Density-matrix bounds for HBeOH as the Be–O bond stretches, (8e, 9o)

The model geometry is linear, with these bond lengths in Å: Be–O 1.39; Be–H1 1.33; O–H2 0.95. From there Be–O is set to r = 1.2, 1.39, 1.7, 2, 2.4, 2.8 and 3.5 Å, the pieces moving rigidly. At each point H is the Coulomb Hamiltonian of 8 electrons in the 9 natural orbitals of a ¹A₁ CASSCF/cc-pVDZ solution, with 3 inner orbitals (3 a₁) kept full. This finite model is defined by its integrals in double precision, and its lower bounds say nothing about the continuum.

Orbitals at 1.39 Å (C2v labels; main atomic weights; outer means beyond the valence shells):
1 (a₁): σ(Be–H1); H1 1s 67%, Be 2s 24%
2 (b₁), 3 (b₂): O 2pπ
4 (a₁): σ(O–H2); O 2p 64%, H2 1s 27%
5 (a₁): σ*(O–H2); H2 1s 52%, O 2p 20%
6 (b₁), 7 (b₂): partly outer O pπ
8 (a₁): σ*(Be–H1); Be 2s 35%, H1 1s 25%, Be 2p 22%
9 (a₁): outer σ

E(r) is H's lowest singlet eigenvalue, in millihartree (mEh) from −90.714 hartree. The correlation energy will mean its depth below the restricted Hartree–Fock solution of H that is reached from Φ, the closed-shell determinant of these orbitals with most weight in that state. How do the lower bounds hold up along this path, and do MP2 or coupled cluster fall below them?

Energy bounds are rounded outwards (lower ones down, upper ones up), and MP2, CCSD and CCSD(T) energies towards E. The bounds' gaps, and the percentages that follow, come from the printed numbers.

⟨H⟩ is linear in the one- and two-electron density matrices (the moments), so its minimum under conditions that every state obeys is a lower bound, here certified in interval arithmetic. The minimizing moments are called the optimum. With annihilators a, occupations n = a†a and their total N, ⟨B†B⟩ ≥ 0 for any linear combination B of monomials aa (D), a†a† (Q) or a†a (G). For aaa (T1) or a†aa (T2), the three-electron terms cancel in ⟨B†B + BB†⟩ ≥ 0. The moments are spin-invariant, and obey the sum rules ⟨X(N − 8)⟩ = ⟨XS_z⟩ = 0 for X = 1 or a†a.

Full CI gives the trial state Ψ (¹A₁), which is numerically exact, so the gaps below are the lower bounds' own slack.
r | natural occupations | weight of Φ | correlation energy | E ≤
1.2 Å | 1.98 1.98 1.98 1.98 0.02 0.02 0.02 0.02 0.00 | 0.96 | 108 | −69.786
1.39 Å | 1.98 1.98 1.98 1.98 0.02 0.02 0.02 0.02 0.00 | 0.96 | 109 | −109.366
1.7 Å | 1.98 1.98 1.98 1.97 0.02 0.02 0.02 0.02 0.01 | 0.95 | 111 | −68.805
2 Å | 1.98 1.98 1.97 1.97 0.03 0.02 0.02 0.02 0.00 | 0.95 | 115 | −4.392
2.4 Å | 1.98 1.98 1.97 1.97 0.03 0.02 0.02 0.02 0.00 | 0.95 | 116 | 76.962
2.8 Å | 1.98 1.98 1.97 1.97 0.03 0.02 0.02 0.02 0.00 | 0.95 | 115 | 141.612
3.5 Å | 1.98 1.98 1.97 1.97 0.03 0.02 0.02 0.02 0.01 | 0.95 | 116 | 217.733

Lower bounds, with each gap as a share of the correlation energy:
r | DQ | DQG | DQG+T1 | DQG+T1+T2
1.2 Å | −591 (483%) | −74.60 (4.5%) | −72.06 (2.1%) | −70.000 (0.20%)
1.39 Å | −656 (501%) | −114.36 (4.6%) | −111.70 (2.1%) | −109.591 (0.21%)
1.7 Å | −709 (577%) | −74.16 (4.8%) | −71.30 (2.2%) | −69.048 (0.22%)
2 Å | −567 (489%) | −10.83 (5.6%) | −7.91 (3.1%) | −4.688 (0.26%)
2.4 Å | −548 (539%) | 70.41 (5.6%) | 73.43 (3.0%) | 76.669 (0.25%)
2.8 Å | −525 (580%) | 135.10 (5.7%) | 138.17 (3.0%) | 141.334 (0.24%)
3.5 Å | −707 (797%) | 212.13 (4.8%) | 215.13 (2.2%) | 217.463 (0.23%)
mean seconds | 0.2 | 0.4 | 0.9 | 6.5

Next is the DQG optimum, uncertified. An eigenvalue is the least value of a condition's mean square over B with coefficients of norm 1 (– if above −10⁻⁵).
r | DQG gap | largest difference from Ψ's occupations | T1 eigenvalue | T2 eigenvalue | gap closed by T1
1.2 Å | 4.814 | 0.0025 | −0.0026 | −0.014 | 53%
1.39 Å | 4.994 | 0.0029 | −0.0026 | −0.012 | 53%
1.7 Å | 5.355 | 0.0040 | −0.0031 | −0.0081 | 53%
2 Å | 6.438 | 0.0052 | −0.0029 | −0.0049 | 45%
2.4 Å | 6.552 | 0.0066 | −0.0028 | −0.0052 | 46%
2.8 Å | 6.512 | 0.0070 | −0.0028 | −0.0054 | 47%
3.5 Å | 5.603 | 0.0065 | −0.0035 | −0.0076 | 54%

At 1.39 Å, Ψ has the leading weights |222200000⟩ 0.957, |211201100⟩ 0.0071, |022200020⟩ 0.0067 (digits are occupations of that point's natural orbitals, in order). The DQG optimum violates T1, for example on orbitals 4 [σ(O–H2)], 5 [σ*(O–H2)], 8 [σ*(Be–H1)] and 9 [outer σ]. Take B₁ = a₉↑a₈↑a₄↑ and B₂ = a₉↑a₅↑a₄↑ (braces are anticommutators).
rounded mean of | Ψ | DQG
{B₁†, B₁} = n₄↑n₈↑n₉↑ + (1−n₄↑)(1−n₈↑)(1−n₉↑) = 1 − n₄↑ − n₈↑ − n₉↑ + n₄↑n₈↑ + n₄↑n₉↑ + n₈↑n₉↑ | 0.00935 | 0.00556
{B₂†, B₂} = n₄↑n₅↑n₉↑ + (1−n₄↑)(1−n₅↑)(1−n₉↑) | 0.00175 | 0.00028
{B₁†, B₂} = [n₄↑n₉↑ − (1−n₄↑)(1−n₉↑)]a†₈↑a₅↑ = −(1 − n₄↑ − n₉↑)a†₈↑a₅↑ | 0.00316 | 0.00209
In the last column the cross term's size exceeds the Cauchy–Schwarz limit √(0.00556×0.00028) = 0.00125. For B = B₁ − 2B₂, ⟨B†B + BB†⟩ = 0.00556 + 4×0.00028 − 4×0.00209 = −0.00168, against 0.00371 in Ψ. Alone, this 2×2 block gives E ≥ −114.27, closing 1.8% of the gap.

That optimum also violates T2, for example on orbitals 1 [σ(Be–H1)], 2 [O 2pπ], 5 [σ*(O–H2)] and 8 [σ*(Be–H1)]. Take B₁ = a†₂↓a₅↑a₁↓ and B₂ = a†₂↓a₈↑a₁↓.
rounded mean of | Ψ | DQG
{B₁†, B₁} = n₁↓(1−n₂↓)n₅↑ + (1−n₁↓)n₂↓(1−n₅↑) = n₂↓ − n₁↓n₂↓ + n₁↓n₅↑ − n₂↓n₅↑ | 0.0098 | 0.0026
{B₂†, B₂} = n₁↓(1−n₂↓)n₈↑ + (1−n₁↓)n₂↓(1−n₈↑) | 0.0017 | 0.0000
{B₁†, B₂} = [n₁↓(1−n₂↓) − (1−n₁↓)n₂↓]a†₅↑a₈↑ = (n₁↓ − n₂↓)a†₅↑a₈↑ | −0.0039 | −0.0012
In the last column B₂ has a mean square of about zero, which by Cauchy–Schwarz leaves no room for such a cross term. For B = B₁ + 2B₂, ⟨B†B + BB†⟩ = 0.0026 + 4×0.0000 − 4×0.0012 = −0.0022, against 0.0010 in Ψ. Alone, this 2×2 block gains next to nothing.

At 2.4 Å, where the DQG gap is largest in mEh, Ψ has the leading weights |222200000⟩ 0.950, |211201100⟩ 0.0068, |221110100⟩ 0.0055. The DQG optimum violates T2, for example on orbitals 2, 3 [O 2pπ], 6, 7 [outer O pπ] and 9 [partly outer]. Take B₁ = a†₂↓a₉↑a₇↑ and B₂ = a†₆↓a₉↑a₃↑.
rounded mean of | Ψ | DQG
{B₁†, B₁} = (1−n₂↓)n₇↑n₉↑ + n₂↓(1−n₇↑)(1−n₉↑) = n₂↓ − n₂↓n₇↑ − n₂↓n₉↑ + n₇↑n₉↑ | 0.9769 | 0.9762
{B₂†, B₂} = n₃↑(1−n₆↓)n₉↑ + (1−n₃↑)n₆↓(1−n₉↑) | 0.0031 | 0.0012
{B₁†, B₂} = −[n₉↑ + (1−n₉↑)]a†₆↓a†₇↑a₃↑a₂↓ = −a†₆↓a†₇↑a₃↑a₂↓ | −0.0470 | −0.0514
In the last column the cross term's size exceeds the Cauchy–Schwarz limit √(0.9762×0.0012) = 0.0342. For B = B₁ + 13B₂, ⟨B†B + BB†⟩ = 0.9762 + 169×0.0012 − 26×0.0514 = −0.1574, against 0.2788 in Ψ. Alone, this 2×2 block gives E ≥ 70.50, closing 1.4% of the gap.

That optimum also violates T1, for example on orbitals 1 [σ(Be–H1)], 5 [σ*(Be–O, Be–H1)] and 8 [σ*(Be–H1)]. For B = a₈↑a₅↑a₁↓, {B†, B} = n₁↓n₅↑n₈↑ + (1−n₁↓)(1−n₅↑)(1−n₈↑) = 1 − n₁↓ − n₅↑ − n₈↑ + n₁↓n₅↑ + n₁↓n₈↑ + n₅↑n₈↑ has the mean 0.0002 in Ψ, but −0.0016 in that optimum. Alone, this inequality gives E ≥ 70.47, closing 0.9% of the gap.

At 3.5 Å, Ψ has the leading weights |222200000⟩ 0.948, |112200110⟩ 0.0073, |220220000⟩ 0.0059. The DQG optimum violates T2, for example on orbitals 2 [O 2pπ], 3 [σ(Be–H1)], 5 [σ*(Be–O, Be–H1)] and 6 [σ*(Be–H1, O–H2)]. Take B₁ = a†₂↓a₆↑a₃↑ and B₂ = a†₂↓a₅↑a₃↑.
rounded mean of | Ψ | DQG
{B₁†, B₁} = (1−n₂↓)n₃↑n₆↑ + n₂↓(1−n₃↑)(1−n₆↑) = n₂↓ − n₂↓n₃↑ − n₂↓n₆↑ + n₃↑n₆↑ | 0.0103 | 0.0055
{B₂†, B₂} = (1−n₂↓)n₃↑n₅↑ + n₂↓(1−n₃↑)(1−n₅↑) | 0.0053 | 0.0022
{B₁†, B₂} = [(1−n₂↓)n₃↑ − n₂↓(1−n₃↑)]a†₆↑a₅↑ = −(n₂↓ − n₃↑)a†₆↑a₅↑ | 0.0068 | 0.0061
In the last column the cross term's size exceeds the Cauchy–Schwarz limit √(0.0055×0.0022) = 0.0035. For B = B₁ − B₂, ⟨B†B + BB†⟩ = 0.0055 + 0.0022 − 2×0.0061 = −0.0045, against 0.0020 in Ψ. Alone, this 2×2 block, the better of two tried, gives E ≥ 212.24, closing 2.0% of the gap.

MP2, CCSD (iterated from the CISD amplitudes) and CCSD(T) are floating-point values for the same H, on the restricted Hartree–Fock solution that Φ relaxes to.
r | HOMO–LUMO gap (hartree) | MP2 | CCSD | CCSD(T)
1.2 Å | 1.03 | −59.6 | −69.33 | −69.42
1.39 Å | 1.03 | −99.8 | −108.85 | −108.97
1.7 Å | 0.97 | −60.8 | −68.10 | −68.36
2 Å | 0.86 | 4.3 | −3.60 | −3.91
2.4 Å | 0.76 | 84.8 | 77.78 | 77.46
2.8 Å | 0.68 | 148.7 | 142.38 | 142.10
3.5 Å | 0.56 | 223.5 | 218.65 | 218.25
All the values shown lie above the upper bounds, and so above E.

One point's lower bound and another's upper bound enclose E(3.5 Å) − E(1.39 Å), which the trial energies put at 327.099.
conditions | at least | at most | width over that
DQG | 212.13 − (−109.366) = 321.496 | 217.733 − (−114.36) = 332.093 | 3.2%
DQG+T1 | 215.13 − (−109.366) = 324.496 | 217.733 − (−111.70) = 329.433 | 1.5%
DQG+T1+T2 | 217.463 − (−109.366) = 326.829 | 217.733 − (−109.591) = 327.324 | 0.15%
DQG proves that 1.39 Å is the lowest of these points in this orbital space, whereas DQ cannot rule out 1.2 Å, 1.7 Å, 2 Å, 2.4 Å, 2.8 Å or 3.5 Å.